Temple and Schur bounds for Cr₃V as a square

Sites 1, 2, 3 are Cr³⁺ (s = 3/2); site 4 is V⁴⁺ (s = 1/2). H = Σ J Sᵢ·Sⱼ over 4 bonds (model values, cm⁻¹):
J = 22 on 2–3
J = 20 on 1–4, 3–4
J = 18 on 1–2
Bound E(S), the lowest energy of total spin S, and find the ground state's spin.

Bounds are rounded outwards (lower ones down, upper ones up), and the terms of Schur's sum are rounded up. Errors and differences come from the printed numbers.

With S(…) summing spins, H is H₀ = 20 S(1,3)·S(2,4) plus V = −2 S₁·S₂ + 2 S₂·S₃. If S(1,3) and S(2,4) have spins a and b, H₀ has Kambe's levels ε = −10 a(a+1) − 10 b(b+1) + 10 S(S+1). Piece by piece,
  −2 S₁·S₂ ≥ −2×(3/2)×(3/2) = −4.5
  2 S₂·S₃ ≥ −2×(3/2)×(3/2 + 1) = −7.5
So V ≥ −4.5 − 7.5 = −12.

By Weyl, a sector's nth level is at least its nth ε − 12; ρ is this bound for n = 2. Its first Kambe state has ⟨H⟩ = η ≥ E, where each bond of V adds J × projection factors × the dot product of the groups it joins. V's squared elements w to other states follow from 6j symbols, and only nonzero ones are listed. Temple gives E ≥ η − Σw/(ρ − η) if η < ρ. The Schur complement gives E ≥ L if L < ρ and Σ w/(ε − 12 − L) ≤ η − L.

S = 1, 6 multiplets: (a, b) = (3, 2) at ε = −160, (2, 2) at −100, (1, 2) at −60, (2, 1) at −60, …
  η = −160 − 2×(1/2)×(3/4)×(−8) + 2×(3/4)×(1/2)×(−8) = −160, and ρ = −112.
  To (2, 2) at −100: w = (−2 − 2)²×63/160 = 6.3
  To (2, 1) at −60: w = (−2 − 2)²×63/160 = 6.3
  Temple: E ≥ −160 − 12.6/48 ≥ −160.263.
  Schur: L = −160.203 works, as 6.3/48.203 + 6.3/88.203 ≤ 0.1307 + 0.0715 = 0.2022 ≤ 0.203.

S = 0, 2 multiplets: (a, b) = (2, 2) at ε = −120, (1, 1) at −40.
  η = −120 − 2×(1/2)×(3/4)×(−6) + 2×(3/4)×(1/2)×(−6) = −120, and ρ = −52.
  To (1, 1) at −40: w = (−2 − 2)²×3/4 = 12
  Temple: E ≥ −120 − 12/68 ≥ −120.177.
  Schur: L = −120.177 works, as 12/68.177 ≤ 0.1761 ≤ 0.177.

S = 2, 7 multiplets: (a, b) = (3, 2) at ε = −120, (3, 1) at −80, (2, 2) at −60, (1, 2) at −20, …
  η = −120 − 2×(1/2)×(3/4)×(−6) + 2×(3/4)×(1/2)×(−6) = −120, and ρ = −92.
  To (2, 2) at −60: w = (−2 − 2)²×81/80 = 16.2
  To (2, 1) at −20: w = (−2 − 2)²×21/80 = 4.2
  Temple: E ≥ −120 − 20.4/28 ≥ −120.729.
  Schur: L = −120.383 works, as 16.2/48.383 + 4.2/88.383 ≤ 0.3349 + 0.0476 = 0.3825 ≤ 0.383.

Diagonalization certifies −160.168299 ≤ E(1) ≤ −160.168298. Errors from that upper end, relative to η − E ≈ −160 + 160.168298 = 0.168298, with Schur and Ritz keeping the lowest Kambe states exactly:
  Weyl: ≥ −172 (7030%)
  Temple: ≥ −160.263 (56%)
  1 state: ≥ −160.203 (21%), ≤ −160 (100%)
  2 states: ≥ −160.1766 (4.9%), ≤ −160.104 (38%)
  4 states: ≥ −160.168339 (0.024%), ≤ −160.16784 (0.27%)
  5 states: ≥ −160.168299 (<0.01%), ≤ −160.168295 (<0.01%)
With the true second level, about −100.41, in place of ρ, Temple's formula would give −160 − 12.6/59.59 ≈ −160.211, an error of 25%.

For other spins Weyl gives E(3) ≥ −72 from (3, 2), E(4) ≥ 8 from (3, 2), E(5) ≥ 108 from (3, 2). So S = 1 is lowest, by between −120.383 + 160.168298 = 39.785298 and −120 + 160.168299 = 40.168299 cm⁻¹.